Stretching zero-point energy of chloroethylene

Consider the 5 bonds of chloroethylene (SMILES C=CCl), leaving out all other motion: 1 is C–Cl (1.742 Å, a = 1.72 Å⁻¹); 2 is C–C (1.331 Å, a = 1.85 Å⁻¹); 3 is C–H (1.093 Å, a = 1.93 Å⁻¹); 4 is C–H (1.092 Å, a = 1.91 Å⁻¹); 5 is C–H (1.093 Å, a = 1.91 Å⁻¹). With Δrᵢ a bond's extension and aᵢ its Morse parameter, let xᵢ = aᵢΔrᵢ ∈ ℝ, pᵢ = −i∂/∂xᵢ and yᵢ = 1 − exp(−xᵢ). Wilson's kinetic matrix and B3LYP/def2-SVP force constants, rounded and without couplings under 0.4%, give symmetric matrices g and f. In cm⁻¹, H = p·gp + y·fy, with

p·gp = 5.58p₁² + 9.62p₂² + 67.5p₃² + 66.1(p₄² + p₅²) − 5p₁p₂ − 3.6p₁p₃ − 5.5p₂p₃ − 5.3p₂p₄ − 4.9(p₂p₅ + p₄p₅),
y·fy = 32000y₁² + 73400y₂² + 38100y₃² + 39100y₄² + 38900y₅² + 7300y₁y₂ + 1300y₁y₃ + 760y₂y₃ + 680y₂y₄ + 650y₂y₅.

Bound its lowest eigenvalue E. All claims are about this model, not about experiment.

Bounds, including any figure marked "at least", are rounded outwards (lower ones down, upper ones up); within lower bounds, ε and d·η/2 are rounded up, and the bonds' energies down. The percentages below come from the printed numbers.

Uncoupled, each bond would be a Morse oscillator with energy √(gᵢᵢfᵢᵢ) − gᵢᵢ/4, in all 421.169 + 837.897 + 1586.793 + 1591.116 + 1586.999 = 6023.974. Since |2gᵢⱼpᵢpⱼ| ≤ ε(gᵢᵢpᵢ² + gⱼⱼpⱼ²) for ε = |gᵢⱼ|/√(gᵢᵢgⱼⱼ), and likewise for f, paying for the cross terms leaves the shares (0.565, 0.346, 0.799, 0.856, 0.864) of the gᵢᵢ and (0.905, 0.902, 0.973, 0.993, 0.993) of the fᵢᵢ. So E ≥ 301.37 + 468.6 + 1400.49 + 1468.03 + 1470.99 = 5109.48, and with one quantum in bond 1 the next level is at least 5707.5.

Completing a square with any vector field F(x) gives p·gp ≥ div F − F·g⁻¹F. Take F = N(y − η) for a matrix N with diagonal d, so that div F = Σdᵢ(1 − yᵢ), and put η = f⁻¹d/2. What remains is a quadratic form, and

E ≥ tr N − d·η/2 whenever f − Nᵀg⁻¹N ⪰ 0.

For N = diag(282.5, 556.3, 1482.5, 1501.6, 1503.3) that matrix has the pivots 15400, 33400, 2980, 3040, 1.81, and E ≥ 5326.2 − 44.70. The choice N = √(gf) makes the matrix vanish. Its trace is half the sum of the harmonic frequencies 779.5, 1652.5, 3159.9, 3213.4, 3270.3, which before their rounding is at least 6037.81. It has d = (403.06, 824.67, 1601.81, 1606.11, 1602.17) and η = (0.00530, 0.00506, 0.0209, 0.0205, 0.0206), whose unrounded values give d·η/2 ≤ 52.80.

From above, take the product of exp(−bᵢ(1 − mᵢ)xᵢ + bᵢyᵢ), with b = (75.73, 87.35, 23.76, 24.32, 24.26) and means ⟨y⟩ = m = (0.00559, 0.00515, 0.0209, 0.0205, 0.0206). Its energy is 2985.81 (kinetic) + 2985.69 (variances) + 53.11 (m·fm). Ritz's method multiplies it by polynomials in y. Each distance below is to the best opposite bound, 5985.01 or 5985.13, relative to the anharmonic correction 52.80.

method | bound | distance | time
N diagonal | ≥ 5281.50 | 1330% | 20 ms
N on bonds that meet (17 entries) | ≥ 5981.4 | 7.1% | 20 ms
N full (25 entries) | ≥ 5985.01 | 0.23% | 7 ms
degree 0 (1 function) | ≤ 6024.7 | 75% | 30 ms
degree 2 (21 functions) | ≤ 5986.6 | 3.0% | 30 ms
degree 4 (126 functions) | ≤ 5985.19 | 0.34% | 40 ms
degree 6 (462 functions) | ≤ 5985.14 | 0.25% | 50 ms
degree 8 (1287 functions) | ≤ 5985.13 | 0.23% | 80 ms

Temple's inequality cannot start, since 5707.5 is 278 below the trial energy. So 5985.01 ≤ E ≤ 5985.13 for chloroethylene, and the uncoupled value is too high by at least 38.

Forcing some entries of N to zero, and maximizing its trace again, shows what the 5 kinds of pair with the largest |NᵢⱼNⱼᵢ| are worth; the loss is the fall in the lower bound. Couplings are relative to the geometric mean of the diagonal, and the correlation of the y's is the Ritz state's.

pairs | bonds | in g | in f | correlation | loss
(1,2) | C–Cl, C–C | −0.341 | 0.075 | −0.205 | 170
(2,3) | C–C, C–H | −0.108 | 0.007 | −0.055 | 110
(2,4) | C–C, C–H | −0.105 | 0.006 | −0.054 | 99
(2,5) | C–C, C–H | −0.097 | 0.006 | −0.050 | 90
(4,5) | C–H, C–H | −0.037 | 0 | −0.019 | 60

For other masses, recalculate the full N, and the Ritz value at degree 8 with b and m adapted to the new g. A deuteron on bond 3 makes g₃₃ = 36.37 and 5561.61 ≤ E ≤ 5561.74. A deuteron on bond 4 makes g₄₄ = 35.61 and 5562.23 ≤ E ≤ 5562.36. A deuteron on bond 5 makes g₅₅ = 35.61 and 5563.66 ≤ E ≤ 5563.79. In this model deuterium therefore prefers bond 3 (C–H), by at least 0.49 cm⁻¹.

Gaps and ratios use the printed bounds unless stated. Intermediate decimals and uncertified values are each rounded from full precision. The final lower bound is that of the full N, kept to eight decimals.